Sturmian bounds for Li₂H₆¹¹⁺ as a piece of the diamond lattice

Nuclei 1–8, of charges 1, 1, 1, 3, 3, 1, 1, 1, are fixed at (0,1,4), (1,0,1), (1,2,3), (2,1,2), (3,2,1), (4,1,0), (4,3,2) and (5,4,1), in units of 0.6/√3. An electron in ℝ³, at distances r₁, …, r₈ from them, has H = −½Δ − 1/r₁ − 1/r₂ − 1/r₃ − 3/r₄ − 3/r₅ − 1/r₆ − 1/r₇ − 1/r₈ in atomic units. We enclose its ground energy E.

Bounds are rounded outwards (lower ones down, upper ones up), and the ratios Mv/v up for E's lower bound and down for its upper one. Gaps and percentages of −E come from the printed bounds.

The point group C₂ makes the sites within {1,8}, {2,6}, {3,7} and {4,5} equivalent. The table gives the distances Rᵢⱼ, the potential of the other charges Zⱼ, and ⟨H⟩ (rounded up) in each nucleus's own 1s orbital. Distances, overlaps and matrices are shown rounded, but used unrounded.
site | to 1 | to 2 | to 3 | to 4 | to 5 | to 6 | to 7 | to 8 | Σ Zⱼ/Rᵢⱼ | 1s energy
1 | 0 | 1.15 | 0.6 | 0.980 | 1.51 | 1.96 | 1.70 | 2.27 | 9.13 | −7.43
2 | 1.15 | 0 | 0.980 | 0.6 | 0.980 | 1.15 | 1.51 | 1.96 | 12.0 | −8.46
3 | 0.6 | 0.980 | 0 | 0.6 | 0.980 | 1.51 | 1.15 | 1.70 | 12.9 | −8.69
4 | 0.980 | 0.6 | 0.6 | 0 | 0.6 | 0.980 | 0.980 | 1.51 | 12.1 | −15.8
Site 4 gives E ≤ −15.8, and merging all 12 units of charge gives E ≥ −72.

In the inner product of −½Δ + k²/2, k/rᵢ = Σₙ Pᵢₙ/n, where Pᵢₙ projects on the n² Sturmians of shell n about site i (hydrogen orbitals, all with exponent k). So H ≥ −k²/2 exactly when K = Σ ZᵢPᵢₙ/n is at most k (Birman–Schwinger). Past shell N, replacing 1/n by 1/(N+1) raises K and gives a lower bound on E, while replacing it by 0 gives an upper bound. As Σₙ Pᵢₙ = 1, either leaves a finite matrix.

For N = 1, K ≤ 6 + ½Σ ZᵢPᵢ₁, and that sum's nonzero eigenvalues are those of Mᵢⱼ = S(Rᵢⱼ)Zⱼ, with the overlap S(R) = (1+kR)e^(−kR). For a positive v, the top one lies between the least and greatest (Mv)ᵢ/vᵢ (Collatz–Wielandt). At k = 7.7, S(0.6) = 0.055, S(0.980) = 0.0045, S(1.15) = 0.0014 and the rest are under 0.0005. Here are M, with its columns summed over equivalent sites, and a v:
M | 1,8 | 2,6 | 3,7 | 4,5 | v | Mv/v
1 | 1.000 | 0.001 | 0.055 | 0.014 | 1 | 1.071
2 | 0.001 | 1.001 | 0.005 | 0.180 | 1 | 1.188
3 | 0.055 | 0.005 | 1.001 | 0.180 | 1 | 1.242
4 | 0.005 | 0.060 | 0.060 | 3.166 | 1 | 3.291
So K ≤ 6 + 3.291/2 ≤ 7.7, and E ≥ −29.645.
For the upper bound, K ≥ Σ ZᵢPᵢ₁. At k = 4.1, S(0.6) = 0.296, S(0.980) = 0.090, S(1.15) = 0.051, S(1.51) = 0.015, S(1.70) = 0.0076, S(1.96) = 0.0029 and S(2.27) = 0.00093. Here are M, with its columns summed over equivalent sites, and a v:
M | 1,8 | 2,6 | 3,7 | 4,5 | v | Mv/v
1 | 1.001 | 0.054 | 0.303 | 0.315 | 0 | –
2 | 0.054 | 1.051 | 0.105 | 1.158 | 1 | 4.629
3 | 0.303 | 0.105 | 1.051 | 1.158 | 1 | 4.629
4 | 0.105 | 0.386 | 0.386 | 3.887 | 3 | 4.144
So K reaches 4.144 ≥ 4.1, and E ≤ −8.405.

More shells, with k tuned, give these bounds in interval arithmetic. Only functions invariant under C₂ are needed, as the ground state is positive.
N | functions | tail 12/(N+1) | lower | upper | gap/(−E) | time
1 | 4 | 6 | −28.9 | −8.6 | 117% | 60 ms
2 | 20 | 4 | −20.4 | −12.2 | 47% | 30 ms
3 | 56 | 3 | −18.4 | −14.8 | 21% | 40 ms
4 | 120 | 12/5 | −17.8 | −16.2 | 9.2% | 70 ms
6 | 364 | 12/7 | −17.48 | −17.11 | 2.1% | 0.3 s
8 | 816 | 4/3 | −17.42 | −17.27 | 0.87% | 1.1 s
10 | 1540 | 12/11 | −17.395 | −17.318 | 0.44% | 5.0 s
From N = 6 to 10 the gap falls like N^−3.1. The upper bound passes site 4's −15.8 by N = 4. An uncertified Ritz calculation in 398 Gaussians gives −17.367.

A cut only misprices the weight beyond it. Here, uncertified, are the N = 10 trial state's weights ⟨Pᵢₙ⟩ in percent, the Gaussians' ⟨1/rᵢ⟩ = −∂E/∂Zᵢ, and the same derivative of the N = 2 lower bound.
site | n=1 | 2 | 3 | 4 | 5 | 6 | 7 | n>7 | ⟨1/rᵢ⟩ | at N=2
1 | 0.2 | 1.8 | 9.9 | 24.5 | 28.7 | 16.9 | 7.1 | 10.9 | 0.832 | 1.76
2 | 3.1 | 18.0 | 37.0 | 26.5 | 7.8 | 2.8 | 1.4 | 3.4 | 1.32 | 1.89
3 | 3.7 | 19.0 | 36.7 | 25.6 | 7.5 | 2.7 | 1.4 | 3.4 | 1.35 | 1.90
4 | 46.2 | 31.8 | 15.3 | 3.9 | 1.1 | 0.5 | 0.3 | 0.9 | 2.73 | 3.74
So ⟨−½Δ⟩ ≈ −17.37 + 2×0.832 + 2×1.32 + 2×1.35 + 6×2.73 ≈ 6.0. Cutting only some sites from 8 shells to 2 drops the lower bound from −17.42 to −18.51 for {1,8} (6.3% of −E), −17.86 for {2,6} (2.5%), −17.85 for {3,7} (2.5%) and −17.70 for {4,5} (1.6%).

Multiplying every length by t, at N = 8, with the nuclear repulsion U ≥ 70.16/t:
t | E | gap/(−E) | E + U at least
0.25 | [−38.897, −38.863] | 0.087% | 241
0.5 | [−26.815, −26.753] | 0.23% | 113
0.75 | [−20.937, −20.839] | 0.47% | 72.6
1 | [−17.42, −17.27] | 0.87% | 52.7
1.25 | [−15.07, −14.86] | 1.4% | 41.0
1.5 | [−13.40, −13.11] | 2.2% | 33.3
2 | [−11.22, −10.71] | 4.8% | 23.8
E rises with t (Lieb–Simon), so each row's lower bound holds out to the next, starting from −72 at t = 0. That keeps E + U above Li²⁺'s −4.5 for all t ≤ 2.